A Delsarte–Yudin test of an eigenspace embedding of the locally Petersen Hall graph as a ground state of 1/r³ on S²⁴

N = 65 classical particles lie on the unit sphere in ℝ²⁵, and r is the chord between two. The energy E sums 1/r³ over all 2080 pairs, and E₀ is its minimum. The candidate is the vertices of the locally Petersen Hall graph, which is distance-regular with intersection array {10, 6, 4; 1, 2, 5}, projected on the eigenspace −3 of its adjacency matrix and normalized.

Bounds are rounded outwards (lower ones down, upper ones up). Unlike other decimals, differences from a bound (also as percentages) use its printed value.

A vertex has 10, 30, 24 others at graph distances 1, 2, 3. The eigenvalue equation for the inner products t_i at distance i reads 10t₁ = −3, 1 + 3t₁ + 6t₂ = −3t₁, 2t₁ + 4t₂ + 4t₃ = −3t₂, so they are −3/10, 2/15, −1/12. Their squares sum to 13/5 over all vertices, which confirms the dimension 65/(13/5) = 25.

With t = x·y = 1 − r²/2, a pair has f(t) = 1/(2 − 2t)^(3/2). The zonal polynomials of S²⁴ are P₁ = t, P₂ = (25t² − 1)/24, P₃ = (9t³ − t)/8, P₄ = (261t⁴ − 54t² + 1)/208, P₅ = (899t⁵ − 290t³ + 15t)/624, … Decimals are calculated from unrounded values, and then rounded.
t | partners n | f | P₂ | P₃ | P₄ | P₅
−3/10 | 10 | 0.238528 | 5/96 | 57/8000 | −1343/160000 | 2937/1600000
−1/12 | 24 | 0.313554 | −119/3456 | 5/512 | 113/36864 | −0.0017400
2/15 | 30 | 0.438205 | −5/216 | −7/500 | 53/90000 | 0.0021642
So E/N = ½ Σ n f = 11.5284. The candidate's structure factors S_k = 1 + Σ n P_k are S₁ = 0, S₂ = 0, S₃ = 1417/1600, S₄ = 64467/64000, S₅ = 1.0415, so it's a 2-design. Any configuration's S_k are sums of squares, and for h = Σ c_k P_k,
2E/N = 65c₀ − h(1) + Σ n (f − h) + Σ_(k≥1) c_k S_k.
A bound needs h ≤ f and c₁, c₂, … ≥ 0.

Interpolating f at its own −3/10, −3/10, −1/12, −1/12, 2/15, 2/15 gives Newton coefficients 0.238528, 0.275225, 0.327903, 0.358614, 0.481999, 0.625442, and h = 0.383986 + 0.629673 P₁ + 0.81132 P₂ + 0.87924 P₃ + 0.699798 P₄ + 0.434122 P₅. It proves E₀/N ≥ 10.560, and misses the candidate by (c₃S₃ + c₄S₄ + c₅S₅)/2 ≈ 0.968.

In an ideal 3-design, the 64 partners would have Σt = −1, Σt² = 8/5, Σt³ = −1. Gauss quadrature puts them at the roots of 65t² + 40t − 1, that is at −0.6394, 0.0241, with weights 3.83, 60.17. Let h touch f nearby. The divided differences of f at −2/3, −2/3, 0, 0 are
order 0: 0.164317, 0.164317, 0.353553, 0.353553
order 1: 0.147885, 0.283855, 0.53033
order 2: 0.203955, 0.369713
order 3: 0.248637
Newton's products expand as
t + 2/3 = 2/3 + P₁
(t + 2/3)² = 109/225 + (4/3) P₁ + (24/25) P₂
(t + 2/3)²t = 4/75 + (5/9) P₁ + (32/25) P₂ + (8/9) P₃
So h = 0.374972 + 0.557956 P₁ + 0.514052 P₂ + 0.221011 P₃. The slack f − h = (t + 2/3)²t² f⁽⁴⁾(ξ)/24 is nonnegative, like every derivative of f. Hence E₀/N ≥ (65c₀ − h(1))/2 ≈ (65 × 0.374972 − 1.66799)/2, and
11.352 ≤ E₀/N ≤ 11.529.

These bounds differ by 0.177, which is 22% of the 0.793 saved over random positions. Of the slack, 7.4% comes from t = −3/10, 4.2% from t = −1/12, 32.7% from t = 2/15 and 55.7% from S₃. The candidate is not a ground state: numerical descent reaches a verified E/N ≤ 11.399, which is below the candidate's E/N by 0.129, or 73% of the gap. So 11.352 ≤ E₀/N ≤ 11.399.

Lower degrees give 11.05 (degree 1, contacts at −0.016) and 11.29 (degree 2, contacts at −1, 0.01).